A ladder of bounds on the lowest ¹Σ⁺, ³Σ⁺ and ³Π levels of BLiH⁷⁺ (line with spacings R and 2R, R = 0.8 bohr)

Two electrons move in the continuum around fixed nuclei: H, B and Li lie on a line in that order, with spacings R and 2R, where R = 0.8. In atomic units Ĥ = h₁ + h₂ + 1/r₁₂, with h = −∇²/2 − 1/r_H − 5/r_B − 3/r_Li. Energies omit the nuclear repulsion, 5/0.8 + 15/1.6 + 3/2.4 = 16.875. The point group is C∞v, of whose rotations about the z axis only multiples of 45° are used to sort the states. In each of the sectors ¹Σ⁺ (totally symmetric), ³Σ⁺ and ³Π (transforming like x), the levels are E₀ ≤ E₁ ≤ …, with each multiplet counted once. Enclose E₀.

Bounds are rounded outwards (lower ones and ρ down, upper ones up). Percentage gaps come from the printed numbers.

The simplest bound unites the centres. With the hydrogen-like g_A = −∇²/2 − 9/r_A, h = (1/9)g_H + (5/9)g_B + (1/3)g_Li, so dropping the repulsion and filling each g's shells gives at least −81 for singlets (1s²) and −50.625 for triplets (1s 2s). The states of h below −2.61 are counted by the eigenvalues above 1 of its Birman–Schwinger kernel. Expanding that in 1518 Sturmians, with a bound on the rest, shows that eigenvalue number 19 is at most 0.96, so there are only 18: 8×σ + 4×π + δ. Gaussian orbitals |i⟩ approximate those, and 2×π + 5×σ more allow for correlation. Bounds on their residuals prove h ≥ Σ eᵢ|i⟩⟨i| − 2.61(1 − P), where P projects on all 27. These are the main ones used below, with their radius about the centre of charge, their mean inverse distance from each kind of centre (which shows where they sit) and their e:

orbital | √⟨r²⟩ | ⟨1/r_H⟩ | ⟨1/r_B⟩ | ⟨1/r_Li⟩ | e
1σ | 0.565 | 1.26 | 5.00 | 0.62 | −15.630
2σ | 1.17 | 0.46 | 0.73 | 2.81 | −8.189
3σ | 1.21 | 1.79 | 1.41 | 0.69 | −6.238
1π | 1.05 | 0.91 | 1.35 | 0.62 | −5.807
4σ | 1.2 | 0.78 | 1.39 | 1.01 | −5.619
2π | 1.5 | 0.60 | 0.74 | 0.89 | −4.083
5σ | 1.8 | 0.63 | 0.66 | 0.76 | −3.722
3π | 2.1 | 0.63 | 0.72 | 0.44 | −3.124
4π | 2.0 | 0.57 | 0.59 | 0.64 | −2.719

¹Σ⁺ has 13·14/2 (σ⊗σ) + 6·7/2 (π⊗π) + 1·2/2 (δ⊗δ) = 113 configurations. ³Σ⁺ has 13·12/2 (σ⊗σ) + 6·5/2 (π⊗π) = 93 configurations. ³Π has 13·6 (σ⊗π) + 6·1 (π⊗δ) = 84 configurations. Without repulsion a configuration has its bare energy, the sum of its e. A state with an electron outside P is only known to lie above −15.630 − 2.61 = −18.240, a ceiling on every bound from these orbitals. Bazley's projection restores part of the repulsion: by Cauchy–Schwarz, 1/r₁₂ is at least the operator that is (Q r₁₂ Q)⁻¹ on a set Q of configurations and 0 elsewhere, so that replacement lowers every level.

Alone in Q, a configuration is lifted by 1/⟨r₁₂⟩, which is less than its true ⟨1/r₁₂⟩, while the others stay at their bare energies. The lowest few are:

sector | configuration | bare | ⟨r₁₂⟩ | bare + 1/⟨r₁₂⟩ | ⟨1/r₁₂⟩
¹Σ⁺ | (1σ)² | −15.630 − 15.630 = −31.260 | 0.4374 | −28.97 | 3.13
¹Σ⁺ | 1σ 2σ | −15.630 − 8.189 = −23.819 | 1.546 | −23.17 | 0.730
¹Σ⁺ | 1σ 3σ | −15.630 − 6.238 = −21.868 | 0.9268 | −20.79 | 1.46
¹Σ⁺ | 1σ 4σ | −15.630 − 5.619 = −21.249 | 1.155 | −20.38 | 1.28
³Σ⁺ | 1σ 2σ | −15.630 − 8.189 = −23.819 | 1.554 | −23.18 | 0.704
³Σ⁺ | 1σ 3σ | −15.630 − 6.238 = −21.868 | 0.9915 | −20.86 | 1.22
³Σ⁺ | 1σ 4σ | −15.630 − 5.619 = −21.249 | 1.178 | −20.40 | 1.02
³Σ⁺ | 1σ 5σ | −15.630 − 3.722 = −19.352 | 1.900 | −18.83 | 0.644
³Π | 1σ 1π | −15.630 − 5.807 = −21.437 | 0.9972 | −20.43 | 1.21
³Π | 1σ 2π | −15.630 − 4.083 = −19.713 | 1.651 | −19.11 | 0.715
³Π | 1σ 3π | −15.630 − 3.124 = −18.754 | 1.896 | −18.23 | 0.674
³Π | 1σ 4π | −15.630 − 2.719 = −18.349 | 2.031 | −17.86 | 0.585

With Q made of all configurations of the lowest orbitals (14 s in all), each sector's first two levels are bounded as follows:

orbitals | size of Q in ¹Σ⁺ | E₀ ≥ | E₁ ≥ | size of Q in ³Σ⁺ | E₀ ≥ | E₁ ≥ | size of Q in ³Π | E₀ ≥ | E₁ ≥
1 | 1 | −28.974 | −23.819 | 0 | −23.819 | −21.868 | 0 | −21.437 | −19.713
2 | 3 | −28.970 | −23.170 | 1 | −23.176 | −21.868 | 0 | −21.437 | −19.713
3 | 6 | −28.955 | −23.158 | 3 | −23.164 | −21.249 | 0 | −21.437 | −19.713
5 | 7 | −28.948 | −23.158 | 3 | −23.164 | −21.249 | 3 | −20.433 | −19.713
8 | 13 | −28.874 | −23.144 | 7 | −23.154 | −20.825 | 8 | −20.415 | −19.086
12 | 25 | −28.872 | −23.135 | 16 | −23.146 | −20.823 | 14 | −20.413 | −19.085
18 | 47 | −28.846 | −23.134 | 34 | −23.145 | −20.787 | 36 | −20.382 | −19.076
22 | 71 | −28.831 | −23.125 | 55 | −23.137 | −20.759 | 55 | −20.375 | −19.044
27 | 113 | −28.576 | −23.120 | 93 | −23.134 | −20.712 | 84 | −20.323 | −19.035

For a normalized ψ of K symmetrized correlated Gaussians, λ = ⟨Ĥ⟩ is an upper bound and r = (Ĥ − λ)ψ is the residual. If λ < ρ ≤ E₁, then (Ĥ − E₀)(Ĥ − ρ) ≥ 0, which gives Temple's E₀ ≥ λ − ‖r‖²/(ρ − λ). Even with half its kinetic energy, h is certified to stay above −32. So with T the electrons' kinetic energy and any s > 0, Ĥ + c ≥ (T + s)/2 for c = 64 + s/2. Dividing the product by Ĥ + c discounts the residual's short wavelengths, and gives the weighted bound E₀ ≥ λ − μ(ρ + c)/(ρ − λ) for a certified μ ≥ 2⟨r|(T + s)⁻¹|r⟩. Both norms are rounded up far enough to cover the rounding of λ.

¹Σ⁺ has ρ = −23.12, s = 20 and c = 74:

K | λ | ‖r‖² | μ | Temple's bound | weighted bound | seconds
2 | −27.752 | 299 | 1.10 | −92.4 | −39.835 | 0.03
4 | −28.157 | 187 | 0.266 | −65.3 | −30.844 | 0.05
8 | −28.257 | 103 | 0.0593 | −48.4 | −28.845 | 0.1
16 | −28.2810 | 45.7 | 0.00774 | −37.14 | −28.3574 | 0.2
32 | −28.2840 | 18.6 | 0.00106 | −31.89 | −28.2945 | 0.6
64 | −28.284406 | 6.41 | 9.00×10⁻⁵ | −29.53 | −28.285293 | 1.8
128 | −28.2844387 | 3.19 | 6.75×10⁻⁶ | −28.903 | −28.2845053 | 5.8

In the last row ρ − λ = 5.1644387, so the weighted bound subtracts 6.75×10⁻⁶·50.88/5.1644387 ≤ 0.0000666.

³Σ⁺ has ρ = −20.712, s = 20 and c = 74:

K | λ | ‖r‖² | μ | Temple's bound | weighted bound | seconds
4 | −22.833 | 150 | 0.445 | −93.6 | −34.014 | 0.05
8 | −23.054 | 97.6 | 0.115 | −64.8 | −25.671 | 0.1
16 | −23.112 | 45.4 | 0.0230 | −42.1 | −23.623 | 0.3
32 | −23.1254 | 24.9 | 0.00402 | −33.5 | −23.2142 | 0.6
64 | −23.12709 | 10.9 | 0.000439 | −27.65 | −23.13678 | 1.7
128 | −23.127255 | 4.28 | 3.70×10⁻⁵ | −24.90 | −23.128072 | 5.5
256 | −23.127267 | 2.13 | 5.90×10⁻⁶ | −24.010 | −23.127398 | 28

In the last row ρ − λ = 2.415267, so the weighted bound subtracts 5.90×10⁻⁶·53.288/2.415267 ≤ 0.000131.

³Π has ρ = −19.035, s = 20 and c = 74 (its Gaussians also reach ³Φ, which Bazley's bound puts above −18.240):

K | λ | ‖r‖² | μ | Temple's bound | weighted bound | seconds
4 | −20.132 | 127 | 0.233 | −136.0 | −31.807 | 0.2
8 | −20.245 | 78.1 | 0.0683 | −84.8 | −23.348 | 0.4
16 | −20.284 | 43.6 | 0.0152 | −55.2 | −20.953 | 0.9
32 | −20.291 | 20.1 | 0.00287 | −36.3 | −20.417 | 2.0
64 | −20.2930 | 9.63 | 0.000445 | −27.95 | −20.3125 | 5.1
128 | −20.29317 | 3.32 | 9.07×10⁻⁵ | −22.94 | −20.29714 | 12
256 | −20.29320 | 3.00 | 2.65×10⁻⁵ | −22.68 | −20.29436 | 37

In the last row ρ − λ = 1.25820, so the weighted bound subtracts 2.65×10⁻⁵·54.965/1.25820 ≤ 0.00116.

Here are the lower bounds together. In brackets is each one's gap to the best upper bound, relative to the ionization energy (the ion's ground energy, from a separate trial function, less this level's upper bound: −15.627 + 28.284 = 12.657 for ¹Σ⁺, −15.627 + 23.127 = 7.500 for ³Σ⁺, −15.627 + 20.293 = 4.666 for ³Π).

method | ¹Σ⁺ | ³Σ⁺ | ³Π
united centres | −81 (416%) | −50.625 (367%) | −50.625 (650%)
bare | −31.260 (24%) | −23.819 (9.2%) | −21.437 (25%)
Bazley, one configuration | −28.974 (5.4%) | −23.176 (0.65%) | −20.435 (3.0%)
Bazley, 27 orbitals | −28.576 (2.3%) | −23.134 (0.090%) | −20.323 (0.64%)
Temple | −28.903 (4.9%) | −24.010 (12%) | −22.68 (51%)
weighted | −28.2845053 (0.00053%) | −23.127398 (0.0017%) | −20.29436 (0.025%)
E₀ ∈ | [−28.2845053, −28.2844387] | [−23.127398, −23.127267] | [−20.29436, −20.29320]

³Σ⁺ − ¹Σ⁺ is in [5.1570407, 5.1572383], and the first row whose bound on ³Σ⁺ proves that order is "bare". ³Π − ¹Σ⁺ is in [7.9900787, 7.9913053], and the first row whose bound on ³Π proves that order is "bare". Adding 16.875 for the centres puts ¹Σ⁺ above −11.410, at least 10.562 above separated ground-state B³⁺ + Li³⁺ + H⁺ (at most −(5 − 5/16)² ≤ −21.972, by a screened 1s² trial function). Adding 16.875 for the centres puts ³Σ⁺ above −6.253, at least 10.747 above separated ground-state B⁴⁺ + Li²⁺ + H⁺ (−25/2 − 9/2 = −17). The lowest triplet is ³Σ⁺, as the same methods give ³Π ≥ −20.29436, ³Δ ≥ −18.399 and at least −18.240 in every other sector. The last trial functions have these means, which are not bounds (Σ runs over the electrons, and equivalent centres are averaged):

state | kinetic energy | r₁₂ | 1/r₁₂ | Σ1/r_H | Σ1/r_B | Σ1/r_Li
¹Σ⁺ | 22.042 | 0.482 | 2.815 | 2.517 | 9.375 | 1.250
³Σ⁺ | 16.924 | 1.60 | 0.673 | 1.707 | 5.688 | 3.526
³Π | 15.228 | 1.12 | 1.072 | 2.089 | 6.144 | 1.262